Weighted cluster bounds for the Kondo lattice model on the frustrated diamond chain at n = 10/9

Spin-½ electrons move on an infinite one-dimensional lattice with sites A, B and C in each cell. Each site i also has a localized spin ½, labelled i′. Each cell's bonds, with the far end's cell offset in brackets, are of two types:
  α (sides): A–B, A–C, B–A(1), C–A(1), with t = 1
  β (short diagonals): B–C, with t = −0.5
Coordination numbers are 4 for A, and 3 for B and C.

  H = −Σ_bonds t T_ij + Σ_sites J_K S_i·S_i′,

with T_ij = Σ_σ (c†_iσ c_jσ + h.c.), n_i = n_i↑ + n_i↓ and S_i the spin at i. Here J_K = 3. There are n = 10/9 electrons per site, or 10/3 per cell, and e is the ground-state energy per site. How well do clusters of 2 to 5 sites, and stars, bound e from below?

Bounds are rounded outwards (lower ones down, upper ones up), and levels are rounded down unless marked “about”. Unless stated otherwise, gaps and percentages come from the printed numbers.

Single bonds. Sharing each site's terms equally among its bonds writes H − μ Σ n_i, with μ = 2, as a sum of two-site operators h.
  α, 4 per cell (1 = A, 2 = B): h = −T_12 + 0.75 S_1·S_1′ + S_2·S_2′ − 0.5 n_1 − (2/3) n_2. With N = 0 to 4 electrons the lowest levels are 0, −2.1089, −3.3956, −3.2487 and −7/3.
  β, 1 per cell (1 = B, 2 = C): h = 0.5 T_12 + (S_1·S_1′ + S_2·S_2′) − (2/3)(n_1 + n_2). The levels are 0, −11/12 − 0.5√3 ≥ −1.7827, −19/12 − 0.25√33 ≥ −3.0195, −2.25 − 0.5√3 ≥ −3.1161 and −8/3.
A cell has ⟨Σ n_i⟩ = 10/3, so e ≥ [4 × (−3.3956) − 3.1161 + 2 × 10/3]/3 ≥ −3.3440.

Stars. Give each site its own terms, with μ = 0.8, and half of each of its bonds. Its neighbours then enter through a single orbital 2, with hopping ½√(Σt²).
  A: Σt² = 4 × 1², so h = −T_12 + 3 S_1·S_1′ − 0.8 n_1, with lowest levels 0, −3.3487, −3.6204, −2.325 − 0.025√2441 ≥ −3.5602 and −1.6 for N = 0 to 4.
  B and C: Σt² = 2 × 1² + 0.5², so h = −0.75 T_12 + 3 S_1·S_1′ − 0.8 n_1, with lowest levels 0, −3.2245, −3.3621, −2.325 − 0.025√1741 ≥ −3.3682 and −1.6 for N = 0 to 4.
So e ≥ [−3.6204 + 2 × (−3.3682) + 0.8 × 10/3]/3 ≥ −2.5634.

Upper bounds come from trial states. Uncorrelated sites, filled at random so as to minimize just the on-site terms, have energy −2. A Fermi sea among frozen local spins in a doubled cell (hardly any net spin, densities that differ by up to 0.36 on equivalent sites) gives e ≤ −1.5697. Matrix-product states of bond dimension 16, 40 and 100 give e ≤ −2.4065, −2.4239 and −2.4261, the last with Sᶻ = 1/6 per cell. A gap is the distance from a lower bound to −2.4261, relative to the energy −2 + 2.4261 = 0.4261 gained over the uncorrelated sites.

Anderson's clusters. Averaging a ground state over the lattice's symmetries keeps its energy and gives equivalent terms equal means. The equivalent sites are B ~ C. So if a cluster operator h has the same total coefficient, for each type of term, as one cell of H − μ Σ n_i, then 3e − (10/3)μ = ⟨h⟩, which is at least the lowest level λ of h over all sectors of particle number and Sᶻ. Each bound has its own best μ, and a cluster's means refer to a mixture of the lowest states of h with the right density. The table gives the lower bound on e when each total is shared equally, and when the shares are optimized. Sites are named by position, so B1 is site B of cell 1.
row | sites | shape | bonds | largest sector | equal weights | optimized | gap | seconds
(a) | A0 B0 C0 | triangle | 2α 1β | 56 | −2.7644 | −2.7644 | 79% | <0.1
(b) | A0 B0 C0 A1 | two triangles | 4α 1β | 346 | −2.5383 | −2.5383 | 26% | 0.1
(c) | A0 B0 C0 A1 B1 | two triangles, one dangling site | 5α 1β | 2252 | −2.5585 | −2.5167 | 21% | 1
With equal weights (c) loses to some smaller cluster.

Number the sites as listed, from 1. Row (c) has bonds α 12 13 24 34 45, β 23. In its certificate, at μ = 1.22, h is the sum over rows of the coefficient times the average of the operators.
operators | equal share | mean at equal shares (uncertified) | optimized coefficient, rounded
T_ij on α bonds, total −4:
  T_12, T_13 | 2/5 | 0.64 | −1.56
  T_24, T_34 | 2/5 | 0.65 | −2.01
  T_45 | 1/5 | 0.67 | −0.43
S_i·S_i′ on A, total 3:
  S_1·S_1′ | 1/2 | −0.55 | 1.05
  S_4·S_4′ | 1/2 | −0.42 | 1.95
S_i·S_i′ on B and C, total 6:
  S_2·S_2′, S_3·S_3′ | 2/3 | −0.53 | 5.54
  S_5·S_5′ | 1/3 | −0.65 | 0.46
n_i on A, total −1.22:
  n_1 | 1/2 | 1.09 | −0.46
  n_4 | 1/2 | 1.15 | −0.76
n_i on B and C, total −2.44:
  n_2, n_3 | 2/3 | 1.13 | −2.21
  n_5 | 1/3 | 1.06 | −0.23
The terms that leave no choice add 0.5 T_23.
With 0, 1, 2, … electrons the lowest levels are about 0.00, −3.87, −7.52, −9.72, −11.00, −11.615, −11.618, −11.53, −11.02, −9.74, −7.32. The proved minimum gives e ≥ [−11.6182 + 1.22 × 10/3]/3 ≥ −2.5172. A separate certificate, not shown, has less rounded coefficients, and its own minimum over all particle numbers gives −2.5167. Equal weights let ⟨S_4·S_4′⟩ exceed ⟨S_1·S_1′⟩ by 0.13, and the optimum brings both to about −0.51.

Reweighting (c) gains 0.0418, or 32% of its gap at equal weights. By the unrounded bounds of separate runs, reweighting only S_i·S_i′ gives 48% of that gain, only n_i gives 11% and only T_ij gives under 1%. Reweighting all but S_i·S_i′ gives 13%, all but n_i gives 72% and all but T_ij gives 55%.

The gap 0.0906 of (c) splits among the terms of H by the difference of their uncertified means:
term | coefficient per site | mean in the bound | in the best trial state | part of the gap
T_ij on α bonds | −4/3 | 0.599 | 0.495 | 0.139
T_ij on β bonds | 1/6 | −0.275 | −0.243 | 0.005
S_i·S_i′ on A | 1 | −0.513 | −0.496 | 0.017
S_i·S_i′ on B and C | 2 | −0.580 | −0.615 | −0.070

Result: −2.5167 ≤ e ≤ −2.4261, a gap of 21%. The lower bound comes from the separate certificate for row (c).